A one-dimensional cluster A₂B₂C with contact forces

The real line holds two bosons A of mass 3, two bosons B of mass 1 and one particle C of mass 1. H = Σpᵢ²/2mᵢ + Σgᵢⱼδ(xᵢ − xⱼ) over ten pairs (ħ = 1), where g(AA) = −2, g(AB) = −2, g(AC) = −2, g(BB) = −1 and g(BC) = −2. Is A₂B₂C stable, and where is the bottom E of its spectrum?

Decimal bounds, including those on the margin of stability, are rounded outwards (lower ones down, upper ones up). Percentages come from the printed bounds.

A pair of reduced mass μ has the cusp exp(−κ|x|), with κ = −μg: κ(AA) = 2 × 3/2 = 3, κ(AB) = 2 × 3/4 = 3/2, κ(AC) = 2 × 3/4 = 3/2, κ(BB) = 1 × 1/2 = 1/2 and κ(BC) = 2 × 1/2 = 1. So A₂ is bound at −½ × 3 × 2 = −3, AB is bound at −½ × 3/2 × 2 = −3/2, AC is bound at −½ × 3/2 × 2 = −3/2, B₂ is bound at −½ × 1/2 × 1 = −1/4 and BC is bound at −½ × 1 × 2 = −1.

Hall–Post: the internal kinetic energy is the sum of the pairs' relative ones with weights (mᵢ + mⱼ)/9, and each weight divides that pair's energy. That gives E ≥ −3/(2/3) − 4 × (3/2)/(4/9) − 2 × (3/2)/(4/9) − (1/4)/(2/9) − 2 × 1/(2/9) = −279/8 = −34.8750.

Barta: E is at least the least Hψ/ψ of any positive ψ. The product ψ of the ten cusps cancels every δ, and decays in each gap at the rate a = Σκ of the pairs spanning it. With vᵢ = −∂ᵢ ln ψ/mᵢ, the 16 orderings up to reflection have
ordering | a | v | Hψ/ψ = −Σ½mv² | probability, rounded to sum to 1
AABBC | 15/2, 9, 15/2, 5 | −5/2, −1/2, 3/2, 5/2, 5 | −53/2 | 0.0598
AABCB | 15/2, 9, 15/2, 9/2 | −5/2, −1/2, 3/2, 3, 9/2 | −51/2 | 0.0664
AACBB | 15/2, 9, 8, 9/2 | −5/2, −1/2, 1, 7/2, 9/2 | −53/2 | 0.0622
ABABC | 15/2, 9, 15/2, 5 | −5/2, −3/2, 1/2, 5/2, 5 | −53/2 | 0.0598
ABACB | 15/2, 9, 15/2, 9/2 | −5/2, −3/2, 1/2, 3, 9/2 | −51/2 | 0.0664
ABBAC | 15/2, 9, 19/2, 5 | −5/2, −3/2, −1/2, 3/2, 5 | −53/2 | 0.0472
ABBCA | 15/2, 9, 19/2, 15/2 | −5/2, −3/2, −1/2, 2, 5/2 | −22 | 0.0314
ABCAB | 15/2, 9, 9, 9/2 | −5/2, −3/2, 0, 3/2, 9/2 | −24 | 0.0553
ABCBA | 15/2, 9, 9, 15/2 | −5/2, −3/2, 0, 3/2, 5/2 | −21 | 0.0166
ACABB | 15/2, 19/2, 8, 9/2 | −5/2, −2, 1/2, 7/2, 9/2 | −28 | 0.0590
ACBAB | 15/2, 19/2, 9, 9/2 | −5/2, −2, 1/2, 3/2, 9/2 | −25 | 0.0524
BAABC | 9/2, 9, 15/2, 5 | −9/2, −3/2, 1/2, 5/2, 5 | −59/2 | 0.0996
BAACB | 9/2, 9, 15/2, 9/2 | −9/2, −3/2, 1/2, 3, 9/2 | −57/2 | 0.1107
BABAC | 9/2, 9, 19/2, 5 | −9/2, −3/2, −1/2, 3/2, 5 | −59/2 | 0.0786
BACAB | 9/2, 9, 9, 9/2 | −9/2, −3/2, 0, 3/2, 9/2 | −27 | 0.0461
BBAAC | 9/2, 8, 19/2, 5 | −9/2, −7/2, −1/2, 3/2, 5 | −65/2 | 0.0885
The least value, in BBAAC, proves E ≥ −65/2 = −32.5000. The probabilities go as 1/Πa, halved for ABCBA and BACAB with no separate mirror image, and averaging with their unrounded values gives E ≤ −27.3157.

The v need not be a gradient. Squaring ∂ᵢ + mᵢvᵢ proves E ≥ −max Σ½mv² whenever the separation speeds of two neighbours, before and after their exchange, add up to at least −2g: 4 for AA, 4 for AB, 4 for AC, 2 for BB and 4 for BC. The optimum rounds to this, with v reversed and negated in mirror images.
ordering | v | Σ½mv²
AABBC | −2.54, −0.54, 1.58, 2.58, 5.04 | 27.392
AABCB | −2.56, −0.56, 1.45, 3.17, 4.71 | 27.46855
AACBB | −2.55, −0.55, 1.25, 3.53, 4.53 | 27.47965
ABABC | −2.65, −1.3, 0.58, 2.58, 4.95 | 27.4628
ABACB | −2.67, −1.41, 0.58, 3.01, 4.64 | 27.48685
ABBAC | −2.72, −1.31, −0.31, 1.69, 4.74 | 27.52165
ABBCA | −2.84, −1.49, −0.49, 1.91, 2.86 | 27.42195
ABCAB | −2.78, −1.55, 0.18, 1.75, 4.47 | 27.39425
ABCBA | −2.88, −1.6, 0, 1.6, 2.88 | 27.4432
ACABB | −2.64, −1.59, 0.61, 3.36, 4.36 | 27.4262
ACBAB | −2.78, −1.78, 0.49, 1.74, 4.39 | 27.4743
BAABC | −4.18, −1.53, 0.47, 2.55, 4.81 | 27.3982
BAACB | −4.26, −1.52, 0.48, 2.84, 4.58 | 27.406
BABAC | −4.22, −1.63, −0.31, 1.61, 4.61 | 27.4518
BACAB | −4.41, −1.64, 0, 1.64, 4.41 | 27.5169
BBAAC | −4.19, −3.19, −0.51, 1.49, 4.44 | 27.4432
In BAACB, for instance, BA has 2.74 + 1.26 = 4 with ABACB, AA has 2 × 2 = 4, AC has 2.36 + 1.64 = 4 with BACAB and CB has 1.74 + 2.26 = 4 with BAABC. Hence E ≥ −27.52165.

For an upper bound, let the rate in a gap depend freely on the two groups that it separates: a = 7.8 for A–AB₂C, 4.4 for B–A₂BC, 4.8 for C–A₂B₂, 9.1 for A₂–B₂C, 9.2 for AB–ABC, 9.5 for AC–AB₂, 7.8 for B₂–A₂C and 7.5 for BC–A₂B.
ordering | probability, rounded to sum to 1 | v | Σ½mv² | contacts Σga
AABBC | 0.0591 | −2.6, −13/30, 1.6, 2.7, 4.8 | 26.87 | −15.6 − 18.2 − 7.5 − 9.6 = −50.9
AABCB | 0.0645 | −2.6, −13/30, 1.6, 3.1, 4.4 | 26.19 | −15.6 − 18.2 − 15 − 8.8 = −57.6
AACBB | 0.0620 | −2.6, −13/30, 1.3, 3.4, 4.4 | 26.73 | −15.6 − 18.2 − 15.6 − 4.4 = −53.8
ABABC | 0.0585 | −2.6, −1.4, 17/30, 2.7, 4.8 | 26.77 | −15.6 − 18.4 − 15 − 9.6 = −58.6
ABACB | 0.0638 | −2.6, −1.4, 17/30, 3.1, 4.4 | 26.09 | −15.6 − 18.4 − 15 − 8.8 = −57.8
ABBAC | 0.0462 | −2.6, −1.4, −0.3, 47/30, 4.8 | 26.37 | −15.6 − 9.2 − 19 − 9.6 = −53.4
ABBCA | 0.0284 | −2.6, −1.4, −0.3, 1.7, 2.6 | 22.75 | −15.6 − 9.2 − 19 − 15.6 = −59.4
ABCAB | 0.0520 | −2.6, −1.4, 0, 1.6, 4.4 | 24.64 | −15.6 − 18.4 − 18.4 − 8.8 = −61.2
ABCBA | 0.0147 | −2.6, −1.4, 0, 1.4, 2.6 | 22.24 | −15.6 − 18.4 − 18.4 − 15.6 = −68
ACABB | 0.0594 | −2.6, −1.7, 17/30, 3.4, 4.4 | 27.53 | −15.6 − 19 − 15.6 − 4.4 = −54.6
ACBAB | 0.0503 | −2.6, −1.7, 0.3, 1.6, 4.4 | 25.15 | −15.6 − 19 − 18.4 − 8.8 = −61.8
BAABC | 0.1036 | −4.4, −1.6, 17/30, 2.7, 4.8 | 29.17 | −8.8 − 18.4 − 15 − 9.6 = −51.8
BAACB | 0.1131 | −4.4, −1.6, 17/30, 3.1, 4.4 | 28.49 | −8.8 − 18.4 − 15 − 8.8 = −51
BABAC | 0.0818 | −4.4, −1.6, −0.3, 47/30, 4.8 | 28.77 | −8.8 − 18.4 − 19 − 9.6 = −55.8
BACAB | 0.0461 | −4.4, −1.6, 0, 1.6, 4.4 | 27.04 | −8.8 − 18.4 − 18.4 − 8.8 = −54.4
BBAAC | 0.0965 | −4.4, −3.4, −17/30, 47/30, 4.8 | 31.14 | −4.4 − 15.6 − 19 − 9.6 = −48.6
The unrounded entries give E ≤ −27.3735, and sums of 3, 8 and 24 such functions, with identical particles told apart and then symmetrized, give −27.3839, −27.3992 and −27.4022 (1.7 s).

Against E ≤ −27.4022, relative gaps are 27% for Hall–Post, 19% for Barta and 0.15% for the unrounded v, whose bound is −27.4438 (30 ms). Uncertified, the optimum's multipliers (and the trial state) give probability 0.115 (0.114) to BAACB, 0.110 (0.107) to BAABC and 0.106 (0.100) to BBAAC, the trial state's three likeliest orderings, while ⟨δ⟩ is 4.31 (4.35) for AA, 2.87 (2.87) for AB, 2.97 (2.96) for AC, 2.09 (2.08) for BB and 2.33 (2.31) for BC.

The same bound on the fragments gives thresholds of at least −16.4585 for B + A₂BC, at least −14.5428 for C + A₂B₂, at least −10.8257 for A + AB₂C, at least −8.8910 for BC + A₂B, at least −8.1410 for B₂ + A₂C, at least −6.8394 for AB + ABC, at least −5.8728 for A₂ + B₂C and −11/2 for AC + AB₂. So A₂B₂C is stable, by at least 10.9437, or about 40% of |E|.